Lower bounds from spin-reflection positivity for a seven-site cluster with 11 bonds in the attractive Hubbard model

The seven sites have one orbital each, and the 11 bonds are 1–2–3–4–5–6, 1–4, 1–5, 1–6, 2–4, 2–5 and 3–7. The Hamiltonian is H = −t Σ hᵢⱼ + U Σ nᵢ↑nᵢ↓, where hᵢⱼ = Σσ (c†ᵢσ cⱼσ + h.c.) hops along a bond. Here t = 1 and U = −4, so energies are in units of t.

E(N) is the lowest energy of this finite lattice model with N electrons. We certify E(6) and its even neighbours.

Bounds are rounded outwards (lower ones down, upper ones up), unless marked ≈. Differences and percentages come from the printed numbers, and errors marked < are rounded up.

Every multiplet of 6 electrons has a state with three of each spin. Its amplitudes form a 35×35 matrix W, indexed by the up and down occupations a and b. H acts as L(W) = TW + WT + D∘W, where T is the one-body operator for three spinless fermions, ∘ multiplies entries and D(a, b) = −4a·b. So D is minus a Gram matrix.

Replacing a Hermitian W by |W| can't raise that term and changes no other, so some lowest state has W₀ ⪰ 0 (Lieb). If W ≻ 0 and L(W) ⪰ eW, then E(6) tr(W₀W) = tr(W₀L(W)) ≥ e tr(W₀W). This matrix form of Barta's bound needs only 35×35 factorizations for 1,225 amplitudes. The one-electron levels are −3.582, −1.314, −0.203, 1 (three times) and 2.098. W = 1 has L(W) = 2T − 12, so the lowest three give e ≈ 2×(−5.099) − 12 = −22.198. The best determinant found gives −16.75217 and a converged Lanczos vector −17.53432. Errors below are measured from the latter, as shares of the correlation energy between the two, 0.78215.

The matrix exp(−βT) is a number-projected BCS state, and multiplying its entries by exp(−gD), a Gutzwiller factor, keeps it positive. With tr W² = 1 and δ = 10⁻⁷ added to the diagonal, the largest e and the Rayleigh quotient bracket E(6) (a dash is below −100):

β | g = 0 | g = 0.05 | g = 0.1 | g = 0.2 | g = 0.3
0.3 | [−18.6, −16.5] | [−19.0, −16.1] | [−19.4, −15.7] | [−20.1, −14.8] | [−20.6, −14.0]
0.5 | [−35, −16.93] | [−18.05, −16.94] | [−18.39, −16.73] | [−19.2, −15.9] | [−19.9, −14.9]
0.7 | [−88, −16.85] | [−23.7, −17.13] | [−17.93, −17.13] | [−18.7, −16.5] | [−19.5, −15.5]
1.5 | [–, −16.3] | [−41, −16.95] | [−23.2, −17.31] | [−18.7, −17.23] | [−18.9, −16.3]
3 | [–, −15.9] | [−53, −16.67] | [−30, −17.13] | [−24.7, −17.24] | [−23.6, −16.54]
10 | [–, −15.8] | [–, −16.60] | [–, −17.07] | [–, −17.21] | [–, −16.54]

The best lower bound here, at β = 0.7 and g = 0.1, errs by 51%, and the best upper bound, at β = 1.5 and g = 0.1, by 29%. The latter state's own lower bound is worse than that of W = 1. Lanczos vectors grown from W = 1 needn't be positive, so δ is tuned for their lower bounds.

steps | least eigenvalue of W | δ | E(6) ≥ | error | E(6) ≤ | error
4 | 0.002 | 0.1 | −18.31 | 99% | −16.990 | 70%
8 | −10⁻⁴ | 0.1 | −18.64 | 141% | −17.503 | 4.0%
12 | 0.001 | 0.01 | −18.13 | 76% | −17.5332 | 0.14%
16 | 0.001 | 0.001 | −17.632 | 12% | −17.53427 | 0.0064%
24 | 0.001 | 10⁻⁴ | −17.5426 | 1.1% | −17.53432 | <0.002%

After 56 Lanczos steps, W's eigenvalues begin 0.871, 0.294, 0.225, 0.200 and 0.127. With δ = 10⁻⁷ it proves −17.53434 ≤ E(6) ≤ −17.53432, in 0.02 s. Other sectors go the same way.

N | size of W | free electrons | E(N) ≥ | E(N) ≤ | E(N) − E(N − 2)
2 | 7 | −7.164 | −8.3211 | −8.3210 | –
4 | 21 | −9.792 | −13.4431 | −13.4430 | [−5.1221, −5.1219]
6 | 35 | −10.198 | −17.5344 | −17.5343 | [−4.0914, −4.0912]
8 | 35 | −8.198 | −20.6340 | −20.6339 | [−3.0997, −3.0995]
10 | 21 | −6.198 | −23.4025 | −23.4024 | [−2.7686, −2.7684]

So at N = 6 the next pair costs 0.9915 to 0.9919 more than the last, against 2.406 for free electrons.